Casimir inequalities for a spin-(½, ½, 3/2) Heisenberg strip with three sites, one square and two pentagons per cell

Each cell n ∈ ℤ has spins aₙ, bₙ and cₙ of lengths ½, ½ and 3/2 (ħ = 1), and

H = Σₙ [aₙ·bₙ + aₙ·aₙ₊₁ + bₙ·cₙ + bₙ·cₙ₊₁ + cₙ·bₙ₊₁].

Bound the ground-state energy per cell, e, in exact rationals by adding angular momenta.

Bounds and percentage ranges are rounded outwards (lower ends down, upper ends up), but a fraction's decimal after ≈ is rounded to the nearest. The gap and percentages come from the printed bounds.

Averaged over n, let x = ⟨aₙ·bₙ⟩, y = ⟨aₙ·aₙ₊₁⟩, z = ⟨bₙ·cₙ⟩ and u = ⟨bₙ·cₙ₊₁ + cₙ·bₙ₊₁⟩/2, so that e = x + y + z + 2u. A block here is two groups of spins, with one coupling inside each and one between them. The pairs in a group of total length A add up to [A(A + 1) − Σs(s + 1)]/2, and groups of lengths A ≥ B have a scalar product in [−B(A + 1), AB]. A block's lowest level, averaged over its images under the lattice's symmetries, is a linear inequality on the means, and a linear program combines these.

Single bonds give x ≥ −3/4, y ≥ −3/4, z ≥ −5/4 and u ≥ −5/4, so e ≥ −3/4 − 3/4 − 5/4 − 5/2 = −21/4 = −5.25.

Blocks of three spins:
- b₁·(a₁ + c₁) ≥ −½×(2 + 1), so x + z ≥ −3/2 (the last optimum had −2).
- a₂·(a₁ + a₃) ≥ −½×(1 + 1), so y ≥ −1/2 (was −3/4).
- b₂·(c₁ + c₃) ≥ −½×(3 + 1), so u ≥ −1 (was −5/4).
Then e = (x + z) + y + 2u ≥ −3/2 − 1/2 − 2 = −4. An optimal point is x = −1/2, y = −1/2, z = −1, u = −1.

Blocks of four spins:
- a₂·(a₁ + b₂ + a₃) ≥ −½×(3/2 + 1), so x + 2y ≥ −5/4 (was −3/2).
- b₂·(c₁ + a₂ + c₂) ≥ −½×(7/2 + 1), so x + z + u ≥ −9/4 (was −5/2).
- b₂·(c₁ + a₂ + c₃) ≥ −½×(7/2 + 1), so x + 2u ≥ −9/4 (was −5/2).
- b₂·(c₁ + c₂ + c₃) ≥ −½×(9/2 + 1), so z + 2u ≥ −11/4 (was −3).
Then e = (1/2)(x + 2y) + (1/3)(x + z + u) + (1/6)(x + 2u) + (2/3)(z + 2u) ≥ −5/8 − 3/4 − 3/8 − 11/6 = −43/12 ≈ −3.5833. An optimal point is x = −5/12, y = −5/12, z = −11/12, u = −11/12.

Blocks of five spins:
- b₂·(c₁ + a₂ + c₂ + c₃) ≥ −½×(5 + 1), so x + z + 2u ≥ −3 (was −19/6).
Then e = (1/2)(x + 2y) + (1/2)(x + z + 2u) + (1/2)(z + 2u) ≥ −5/8 − 3/2 − 11/8 = −7/2 = −3.5. An optimal point is x = −1/4, y = −1/2, z = −5/4, u = −3/4. Such blocks of six gain nothing in x, y, z and u alone.

Bring in the uncoupled p = ⟨aₙ·cₙ₊₁ + cₙ·aₙ₊₁⟩/2, q = ⟨aₙ·cₙ⟩, r = ⟨cₙ·cₙ₊₁⟩ and t = ⟨cₙ·cₙ₊₂⟩, which must cancel in the end:
- With c₁ + a₂ + c₂ + c₃ of length 0, 1, 2, 3, 4 or 5, 10 b₂·(c₁ + a₂ + c₂ + c₃) + c₁·a₂ + c₁·c₂ + c₁·c₃ + a₂·c₂ + a₂·c₃ + c₂·c₃ is at least −6, −15, −18, −20, −21 or −21, so 10x + 10z + 20u + 2p + q + 2r + t ≥ −21.
- With a₁ + a₂ of length 0 or 1, −2 c₁·(a₁ + a₂) + 3 a₁·a₂ is at least 0 − 9/4 = −9/4 or −3 + 3/4 = −9/4, so 3y − 2p − 2q ≥ −9/4.
- With a₂ + c₂ of length 1 or 2, −4 c₁·(a₂ + c₂) + 3 a₂·c₂ is at least −6 − 15/4 = −39/4 or −12 + 9/4 = −39/4, so −4p + 3q − 4r ≥ −39/4.
- c₁·c₂ ≤ 3/2×3/2, so r ≤ 9/4.
- c₁·c₃ ≤ 3/2×3/2, so t ≤ 9/4.
Then e = (1/10)(10x + 10z + 20u + 2p + q + 2r + t) + (11/14)y + (1/14)(3y − 2p − 2q) + (1/70)(−4p + 3q − 4r) − (1/7)r − (1/10)t ≥ −21/10 − 11/28 − 9/56 − 39/280 − 9/28 − 9/40 = −187/56 ≈ −3.3393. An optimal point is x = −1/4, y = −1/2, z = −285/392, u = −365/392, p = 15/56, q = 3/28, r = 9/4, t = 9/4.

All two-group blocks of up to six among nine consecutive spins (ordered a₁, b₁, c₁, a₂, …), with 18 unknowns, give e ≥ −3.3327 from 8 inequalities, a separate certificate that is not printed. The uncoupled p, q, r and t were picked with hindsight, by trying subsets of the means in this program's certificate.

From above, take products of blocks in which two groups at full length are coupled to their least total spin. The projection theorem gives the moments, and a bond between blocks has their product. Periods of 1, 2 and 3 cells were searched.
- Single spins, repeated every two cells: point a₁, c₁, c₂ up and b₁, a₂, b₂ down. Then x = (−1/4 + 1/4)/2 = 0, y = −1/4, z = −3/4 and u = −3/4, so e ≤ −5/2 = −2.5.
- Pairs, repeated every two cells: couple a₁ with a₂ to a singlet, so that ⟨a₁·a₂⟩ = −3/4; point b₁, b₂ up and c₁, c₂ down. Then x = 0, y = (−3/4 + 0)/2 = −3/8, z = −3/4 and u = −3/4, so e ≤ −21/8 = −2.625.
- Up to five spins, repeated every two cells: couple a₁ with a₂ to a singlet, so that ⟨a₁·a₂⟩ = −3/4; couple c₁ + c₂ (spin 3) with b₁ + b₂ (spin 1) to total spin 2, pointing up, so that, for example, ⟨b₁·c₁⟩ = −1, ⟨cᶻ₁⟩ = 4/3 and ⟨bᶻ₁⟩ = −1/3. Then x = 0, y = (−3/4 + 0)/2 = −3/8, z = −1 and u = (−2×1 − 2×4/9)/4 = −13/18, so e ≤ −203/72 ≈ −2.8194.

Numerically, locally translation-invariant density matrices on 9 spins certify e ≥ −3.287 (2 s for the best cluster tried), and a matrix-product state of bond dimension 32 certifies e ≤ −3.186 (2 s). The gap between the rational bounds −3.3327 (from all two-group blocks) and −203/72 is 0.513, about 16% of |e| ≈ 3.186. By the numerical bounds, the rational lower bound's own error is 8 to 29% of that gap.

The matrix-product state has x = −0.071, y = −0.427, z = −0.906, u = −0.891, p = 0.098, q = 0.064, r = 2.175 and t = 2.086 (uncertified). Its excess over −187/56, which includes its own error, is the sum of each inequality's slack times its multiplier:

inequality | slack | multiplier | product
10x + 10z + 20u + 2p + q + 2r + t ≥ −21 | 0.106 | 1/10 | 0.011
y ≥ −1/2 | 0.073 | 11/14 | 0.057
3y − 2p − 2q ≥ −9/4 | 0.645 | 1/14 | 0.046
−4p + 3q − 4r ≥ −39/4 | 0.850 | 1/70 | 0.012
r ≤ 9/4 | 0.075 | 1/7 | 0.011
t ≤ 9/4 | 0.164 | 1/10 | 0.016

These products, from the rounded means, add up to 0.153.

With coupling J on the u bonds, e = x + y + z + 2Ju. Leaving out the uncoupled pairs, the inequalities above give:

J | optimal x, y, z, u | e ≥
0 to 1 | −1/4, −1/2, −5/4, −3/4 | −2 − (3/2)J
1 to 4 | −1/4, −1/2, −3/4, −1 | −3/2 − 2J